²⁴F in the p1/2–s1/2–d5/2 shell model with a surface delta force

²⁴F is modelled as three protons and nine neutrons outside an inert ¹²C core, in the finite basis of the orbits 0p1/2, 1s1/2 and 0d5/2 at ε = 0, 3.1 and 3.9 MeV. They interact only through the surface delta force −4πA δ(Ω₁₂), with all radial integrals set to 1 and A = 0.8 MeV for pairs of isospin 0 and 1.2 MeV for isospin 1. Bound the ground-state energy E, the lowest of 186 levels.

Bounds are rounded outwards (lower ones down, upper ones up). Gaps come from the printed numbers, and each set of other percentages is rounded to sum to 100%, counting any unlisted rest.

Diagonal elements of the interaction V, in MeV:
p1/2–p1/2, J = 0, 1: −1.20, −0.80
p1/2–s1/2, J = 0, 1: −1.60, −1.07 (T = 0) and 0, −0.80 (T = 1)
p1/2–d5/2, J = 2, 3: −1.60, −0.91 (T = 0) and 0, −1.03 (T = 1)
s1/2–s1/2, J = 0, 1: −1.20, −0.80
s1/2–d5/2, J = 2, 3: −0.64, −1.60 (T = 0) and −1.44, 0 (T = 1)
d5/2–d5/2, J = 0…5: −3.60, −1.30, −0.82, −0.73, −0.34, −1.14
Between J = 0 pairs in p1/2, s1/2, d5/2, V ≈ [−1.20, −1.20, −2.08; −1.20, −1.20, −2.08; −2.08, −2.08, −3.60].

Average over all determinants of protons (p1/2)² (s1/2)¹, neutrons (p1/2)² (s1/2)² (d5/2)⁵. Pair counts times means of the unrounded V, isospin 0 then 1, are 3·(−0.800) + 3·(−1.200) for p1/2–p1/2, 3·(−1.200) + 9·(−0.600) for p1/2–s1/2, 5·(−1.200) + 15·(−0.600) for p1/2–d5/2, 1.5·(−0.800) + 1.5·(−1.200) for s1/2–s1/2, 2.5·(−1.200) + 12.5·(−0.600) for s1/2–d5/2 and 10·(−0.720) for d5/2–d5/2. With Σε = 28.8, this centroid, which E can't exceed, is about −21.90.

H is the sum over 66 pairs of V + (ε₁ + ε₂)/11, whose lowest eigenvalues, with their (J, T), are at least −5.476 (0⁺, 1), −1.845 (1⁺, 0), −1.655 (3⁺, 0) and −1.601 (2⁺, 1). So E ≥ 66·(−5.476) ≥ −361.42. By Yang's bound one pair state holds at most 12·10/(2·20) = 3 pairs, so filling the multiplets gives E ≥ 9·(−5.476) + 9·(−1.845) + 21·(−1.655) + 27·(−1.601) ≥ −143.88.

Minimizing ⟨H⟩ over two-body density matrices that obey necessary conditions gives a lower bound. Coupled to good angular momentum, the matrix has 30 entries, with ⟨T²⟩ ≥ 12. D, Q and G require ⟨O†O⟩ ≥ 0 for O = aa, a†a† and a†a, and T1 and T2 require ⟨O†O + OO†⟩ ≥ 0 for a†a†a† and a†a†a, in blocks labelled by the rank, parity and isospin of O. Where a row's optimum clearly violates a block not yet imposed, one is named. The last row gives up isospin averaging, to fix exactly Z = 3 valence protons.
conditions | blocks, largest size | E ≥ | gap | violated eigenvalue | time
D | 16, 3 | −361.37 | 5634% | G(1⁺, 0): −7.2 | 20 ms
DQ | 32, 3 | −163.28 | 2333% | G(1⁺, 0): −2.6 | 30 ms
DG | 36, 3 | −37.70 | 240% | Q(1⁺, 0): −0.24 | 40 ms
DQG | 52, 3 | −32.92 | 160% | T2(3/2⁺, 1/2): −0.21 | 40 ms
+T1 | 75, 8 | −31.48 | 136% | T2(1/2⁺, 1/2): −0.14 | 80 ms
+T2 | 102, 24 | −29.28 | 99% | – | 0.2 s
+sharp Z | 110, 48 | −25.81 | 41% | – | 1 s
From above, Hartree–Fock (0.1 s) gives −22.19 and diagonalization in the better parity sector (96 states, 40 ms) gives −23.33. So −25.81 ≤ E ≤ −23.33 MeV, with the lower bound from the +sharp Z row, whose own certificate isn't printed. Gaps to that upper bound are shares of 6.00 MeV, the depth of V's lowest eigenvalue.

In the trial state, the DQG certificate's squares make up its gap of 9.59 MeV (G 56%, Q 44%). Of its 20 G blocks, these matter most. Listed, from unrounded values, are the lowest eigenvalue at the DQ optimum, the MeV lost if the block is dropped, its squares' value in the trial state, and the main transitions in its leading square.
block | eigenvalue | loss | value | transitions
(3⁺, 0) | −2.59 | 12 | 2.56 | 44% d5/2→s1/2, 29% d5/2→d5/2, 27% s1/2→d5/2
(1⁺, 0) | −2.59 | 6.8 | 1.79 | 98% d5/2→d5/2
(2⁻, 0) | −2.17 | 0.46 | 0.17 | 94% d5/2→p1/2, 6% p1/2→d5/2
(1⁻, 0) | −2.09 | 0.40 | 0.27 | 88% s1/2→p1/2, 12% p1/2→s1/2
(3⁻, 0) | −2.17 | 0.36 | 0.17 | 90% d5/2→p1/2, 10% p1/2→d5/2
(0⁻, 0) | −2.09 | 0.33 | 0.08 | 98% s1/2→p1/2
(2⁺, 0) | −2.49 | 0.092 | 0.13 | 81% d5/2→d5/2, 11% d5/2→s1/2, 8% s1/2→d5/2
(1⁺, 1) | −0.58 | 0.012 | 0.10 | 95% p1/2→p1/2

The orbits' occupations (uncertified), and the number of pairs in the fullest J = 0 isotriplet, with I the total spin:
optimum | p1/2 | s1/2 | d5/2 | pairs | ⟨I²⟩
DQ | 2.79 | 2.40 | 6.81 | 28.57 | −285.0
DQG | 3.73 | 2.21 | 6.06 | 3.02 | 0.0
+T1 | 3.19 | 2.35 | 6.46 | 3.10 | 0.0
+T2 | 3.57 | 2.50 | 5.93 | 2.87 | 0.2
Hartree–Fock | 4.00 | 2.81 | 5.19 | 3.00 | 8.5
diagonalization | 3.77 | 2.73 | 5.50 | 2.82 | 12.0

With ⟨H⟩ ≤ −23.32 (just above the upper bound) added, the last rung proves that the lowest state has, on average, 2.37 to 3.96 nucleons in p1/2, 1.03 to 3.47 in s1/2 and 5.14 to 7.77 in d5/2.